The one-electron bond of charges 0.4 and 0.24, over all distances

In atomic units and in the continuum, h = −∇²/2 − 0.4/r₁ − 0.24/r₂ has the ground-state energy ε when its centres are fixed R apart. Bound E, the least value of ε + 0.096/R.

Final and intermediate bounds are rounded outwards (lower ones down, upper ones up), with their coefficients and those of P rounded in the safe direction. The gap comes from the printed bounds.

1. Local energies at a few distances. Put ξ = (r₁ + r₂)/R, η = (r₂ − r₁)/R, x = (1 − η)/2 and ψ = (ξ + c)^σ·e^(βη − pξ)P(x), with σ = 0.64R/(2p) − 1. Then hψ/ψ + 2p²/R² = (GP/P − f)/(2r₁r₂), where y = 1/(ξ + c),
f = σ[2pc + σ + 1 − 2(p(c² − 1) + cσ)y + (σ − 1)(c² − 1)y²] and GP = x(1 − x)(4(p² − β²)P + 4βP′ − P″) + (1 − 2x)((2β − 0.16R)P − P′).
By Barta's inequality, P > 0 and GP ≥ P·max f prove that h is at least −2p²/R². P comes from the power series, and a polynomial is nonnegative on [0, 1] if its coefficients' running sums are.
R = 1.6, p = 0.48: σ = 1.024/0.96 − 1 ≈ 0.066667, and c = 0.95 gives f ≤ 0.1320 − 0.0022y + 0.0061y² ≤ 0.1325 for 0 < y ≤ 1/1.95. With β = 0.125, P = 1 − 0.139x + 0.135x² has GP − 0.1325P = 0.0005 + 0.0028515x + 0.0156196x² + 0.1020134x³ − 0.1159785x⁴ ≥ 0. So R²ε ≥ −0.4608.
R = 2, p = 0.588: σ = 1.28/1.176 − 1 ≈ 0.088435, and c = 0.95 gives f ≤ 0.1951 − 0.0047y + 0.0079y² ≤ 0.1951 for 0 < y ≤ 1/1.95. With β = 0.2, P = 1 − 0.116x + 0.188x² + 0.017x³ has GP − 0.1951P = 0.0009 − 0.0004724x + 0.000679984x² + 0.283748004x³ − 0.252648896x⁴ − 0.020790592x⁵ ≥ 0. So R²ε ≥ −0.691488.
R = 2.5, p = 0.718: σ = 1.6/1.436 − 1 ≈ 0.11421, and c = 0.94 gives f ≤ 0.2815 − 0.0054y + 0.0118y² ≤ 0.2819 for 0 < y ≤ 1/1.94. With β = 0.2, P = 1 − 0.282x + 0.298x² − 0.004x³ has GP − 0.2819P = 0.0001 − 0.0000082x + 0.003906728x² + 0.56994328x³ − 0.564832992x⁴ + 0.007608384x⁵ ≥ 0. So R²ε ≥ −1.031048.
R = 3.2, p = 0.883: σ = 2.048/1.766 − 1 ≈ 0.15968, and c = 0.93 gives f ≤ 0.4475 − 0.0093y + 0.0182y² ≤ 0.4476 for 0 < y ≤ 1/1.93. With β = 0.3, P = 1 − 0.36x + 0.39x² − 0.014x³ + 0.053x⁴ has GP − 0.4476P = 0.0004 + 0.000212x + 0.00520784x² + 0.0030614x³ + 0.233667776x⁴ − 0.078891348x⁵ − 0.146214068x⁶ ≥ 0. So R²ε ≥ −1.559378.
R = 4.2, p = 1.12: σ = 2.688/2.24 − 1 = 0.2, and c = 0.9 gives f ≤ 0.644 + 0.014y + 0.031y² ≤ 0.660 for 0 < y ≤ 1/1.9. With β = 0.5, P = 1 − 0.34x + 0.53x² + 0.07x³ + 0.14x⁴ has GP − 0.660P = 0.008 − 0.00552x + 0.013496x² + 0.024392x³ + 1.559504x⁴ − 0.930608x⁵ − 0.562464x⁶ ≥ 0. So R²ε ≥ −2.5088.
R = 5.5, p = 1.4: σ = 3.52/2.8 − 1 ≈ 0.25714, and c = 0.9 gives f ≤ 0.972 + 0.018y + 0.037y² ≤ 0.992 for 0 < y ≤ 1/1.9. With β = 0.5, P = 1 − 0.88x + 0.96x² − 0.24x³ + 0.27x⁴ has GP − 0.992P = 0.008 + 0.00736x + 0.03488x² + 0.08448x³ + 0.61416x⁴ + 1.2636x⁵ − 1.8468x⁶ ≥ 0. So R²ε ≥ −3.92.

2. Between them. R²ε is concave, since in units of R the operator R²h is linear in R. So it lies above its chords, and for U = ε + 0.096/R:
R ≤ 1.3: the united atom gives R²ε ≥ −0.2048R², and U ≥ −0.1310.
1.3 to 1.6: R²ε ≥ 0.1508 − 0.3823R, so U ≥ 0.1508/R² − 0.2863/R ≥ −0.131, with the minimum at R = 1.3.
1.6 to 2: R²ε ≥ 0.4620 − 0.5768R, so U ≥ 0.4620/R² − 0.4808/R ≥ −0.1251, with the minimum at R ≈ 1.92.
2 to 2.5: R²ε ≥ 0.6669 − 0.6792R, so U ≥ 0.6669/R² − 0.5832/R ≥ −0.1276, with the minimum at R ≈ 2.29.
2.5 to 3.2: R²ε ≥ 0.8559 − 0.7548R, so U ≥ 0.8559/R² − 0.6588/R ≥ −0.1268, with the minimum at R ≈ 2.60.
3.2 to 4.2: R²ε ≥ 1.4790 − 0.9495R, so U ≥ 1.4790/R² − 0.8535/R ≥ −0.1232, with the minimum at R ≈ 3.47.
4.2 to 5.5: R²ε ≥ 2.0507 − 1.0856R, so U ≥ 2.0507/R² − 0.9896/R ≥ −0.1194, with the minimum at R = 4.2.
R ≥ 5.5: ε rises with R (Lieb and Simon), so U ≥ −3.92/5.5² ≥ −0.1296.
The least of these gives E ≥ −0.131.

3. A trial state at R = 2.4. Take e^(−0.65ξ)Y with Y = 1 + 0.2η + 0.09η². The volume element is (ξ² − η²)dξ dη. So for charges Z₁ and Z₂ and a decay rate w in ξ, ⟨h⟩ = 2⟨w²(ξ² − 1) + (1 − η²)Y′²/Y² − R(Z₁ + Z₂)ξ − R(Z₁ − Z₂)η⟩/(R²⟨ξ² − η²⟩), with separate averages over ξ and η. The weight e^(−1.3ξ) on ξ > 1 gives ⟨ξ⟩ = 23/13 and ⟨ξ²⟩ = 629/169. Also
Y² = 1 + 0.4η + 0.22η² + 0.036η³ + 0.0081η⁴ and (1 − η²)Y′² = 0.04 + 0.072η − 0.0076η² − 0.072η³ − 0.0324η⁴.
The weight Y² has mean about 1.07495 on |η| < 1, and gives ⟨η⟩ ≈ 0.13073, ⟨η²⟩ ≈ 0.35210 and ⟨(1 − η²)Y′²/Y²⟩ = 4648/161243. So
⟨h⟩ ≈ 2(0.65²·2.7219 + 0.028826 − 1.536·1.7692 − 0.384·0.13073)/(2.4²(3.7219 − 0.35210)), and ⟨h⟩ ≤ −0.1637. Hence E ≤ −0.1637 + 0.096/2.4 = −0.1237.

Result: −0.131 ≤ E ≤ −0.1237. The gap is 16.7% of the trial state's bond energy, 0.0437. Numerical separation gives −0.1238 (uncertified), 0.0072 above the lower bound and 0.0001 below the upper. Against the separated limit −0.08, the bond is worth between 0.0437 and 0.051. The weakest stretches start at R = 0 and 1.3.